Two-sided bounds on the π ionization energies of bromobenzene

Bromobenzene, C₆H₅Br, is the planar ring C(Br)–CH–CH–CH–CH–CH, numbered 1 to 6 in that order, with Br7 on C1. The ring atoms lie on a circle in the yz plane, with z pointing from its centre to C1 and numbers increasing from +z towards +y, and outside bonds are radial. Its bonds, and their symmetric copies, are C1–C2 = 1.40, C2–C3 = 1.40, C3–C4 = 1.40, C1–Br7 = 1.91 and C–H = 1.09 Å. Ĥ is the Coulomb Hamiltonian of 8 π electrons (68 more are frozen) in 7 orbitals: π₁² π₂² π₃² π₄² of Hartree–Fock (RHF) in cc-pVDZ, and the 3 virtual π combinations closest to the STO-3G space. Its rounded integrals define a finite-basis problem, not the continuum one. Energies are in eV, with totals counted from E(RHF) = −2802.522 Eh. The Fock levels are π₁ −14.37 (24% on C1), π₂ −11.85 (67% on Br7), π₃ −9.51, π₄ −9.05 (26% on C4), π₅ 5.92, π₆ 6.09 and π₇ 12.10. Percentages are uncertified weights of orbitals on atoms and, below, of vectors in excitations i → a of the RHF determinant (only the largest are listed).

ψ is the lowest of 260 ¹A₁ states (in C₂v). Bound the vertical ionization energies I₁ ≤ I₂ ≤ …, counted within each symmetry, to ²B₁ and ²A₂ states of C₆H₅Br⁺ in the same orbitals, with trial spaces of up to n + 1 holes and n particles (1h, 2h1p, …) and sharp floors under higher levels. Bounds are rounded outwards. Widths are taken from the printed bounds; other table entries, intermediate steps and diagnostics use unrounded values.

As exceptions, the intervals for I + ε and comparisons between bounds come from the printed numbers. In the tables, the Ritz value θ₁ is an upper bound, and so is rounded up.

A converged Temple bound fixes ψ's energy at −1.8274. Counted from there, Ritz values θ_j are upper bounds on I_j. Let W be the Gram matrix of their residuals, with W₁₁ = σ₁². Let β_m be level m + 1, rounded down after an untimed diagonalization and proved by a Cholesky factorization, so that I_(m+1) ≥ β_m. If θ_m < β_m, the eigenvalues of the m×m matrix θ_j δ_jk − W_jk/√((β_m − θ_j)(β_m − θ_k)) are lower bounds on I₁ to I_m (Lehmann; Temple for m = 1).

²B₁ has 404 states, beginning with 91% π₄ hole, 85% π₂ hole, 70% π₁ hole and 47% π₄² → π₅, and β₁ = 11.50, β₂ = 13.19 and β₃ = 15.07. The bare π₄ hole has θ = 9.048 + 1.827, and 25% of its variance is from 2h1p terms; its largest part is 13% π₃² π₄ → π₆². At 3h2p, θ₁ = 9.167, θ₂ = 11.618, W₁₁ = 2.779, W₂₂ = 4.019 and |W₁₂| = 0.6759. Temple gives I₁ ≥ 9.167 − 2.779/(11.50 − 9.167) ≈ 7.97. For m = 2 the diagonal is 9.167 − 2.779/4.023 = 8.48 and 11.618 − 4.019/1.572 = 9.06, and the coupling 0.6759/√(4.023×1.572) = 0.269, so I₁ ≥ 8.37 and I₂ ≥ 9.16.
space | size | ms | θ₁ | σ₁ | I₁ ≥ (m = 1) | I₁ ≥ (m = 2) | I₁ ≥ (m = 3) | I₂ without β₁ | I₃ without β₂
1h | 3 | 2 | 10.88 | 5.96 | −46.03 | – | – | ≤ 13.69 | ≤ 16.20
2h1p | 29 | 2 | 10.24 | 5.03 | −9.74 | −160 | −42.20 | [1.85, 13.01] | [5.23, 14.57]
3h2p | 127 | 4 | 9.17 | 1.67 | 7.97 | 8.37 | 8.67 | [10.40, 11.62] | [11.21, 13.31]
4h3p | 277 | 8 | 9.13 | 1.10 | 8.61 | 8.75 | 8.89 | [10.90, 11.57] | [12.53, 13.23]
5h4p | 375 | 13 | 9.0948 | 0.140 | 9.0865 | 9.0899 | 9.0914 | [11.494, 11.508] | [13.178, 13.194]
6h5p | 401 | 17 | 9.0946 | 0.0980 | 9.0905 | 9.0922 | 9.0929 | [11.4987, 11.5073] | [13.1870, 13.1930]
At 5h4p, m = 3 is 2.4 times as tight as Temple.

²A₂ has 380 states, beginning with 91% π₃ hole, 47% π₃ π₄ → π₅, 30% π₄² → π₆ and 29% π₃² → π₆, and β₁ = 15.82, β₂ = 16.48 and β₃ = 17.40. The bare π₃ hole has θ = 9.511 + 1.827, and 30% of its variance is from 2h1p terms; its largest part is 11% π₁ π₃ → π₅. At 2h1p, Temple gives I₁ ≥ 10.597 − 4.810²/(15.82 − 10.597) ≈ 6.16.
space | size | ms | θ₁ | σ₁ | I₁ ≥ (m = 1) | I₁ ≥ (m = 2) | I₁ ≥ (m = 3)
1h | 1 | 0.9 | 11.34 | 5.81 | 3.81 | – | –
2h1p | 23 | 1 | 10.60 | 4.81 | 6.16 | – | –
3h2p | 117 | 4 | 9.65 | 1.54 | 9.26 | −91.48 | −26.74
4h3p | 263 | 7 | 9.601 | 0.863 | 9.480 | 9.491 | 9.504
5h4p | 357 | 13 | 9.5846 | 0.0594 | 9.5840 | 9.5840 | 9.5841
At 3h2p, m = 2 is 260 times looser than Temple.

The best bounds, including those from β, compare with Koopmans' theorem (ε is the Fock level, as rounded) as follows, for the distinct tabulated levels enclosed to within 2 eV:
state | largest part | I | width/I | Koopmans' −ε | I + ε
1 ²B₁ | 91% π₄ hole | [9.0929, 9.0946] | 0.019% | 9.05 | [0.0429, 0.0446]
1 ²A₂ | 91% π₃ hole | [9.5841, 9.5846] | 0.0052% | 9.51 | [0.0741, 0.0746]
2 ²B₁ | 85% π₂ hole | [11.50, 11.5073] | 0.063% | 11.85 | [−0.3500, −0.3427]
3 ²B₁ | 70% π₁ hole | [13.19, 13.1930] | 0.023% | 14.37 | [−1.1800, −1.1770]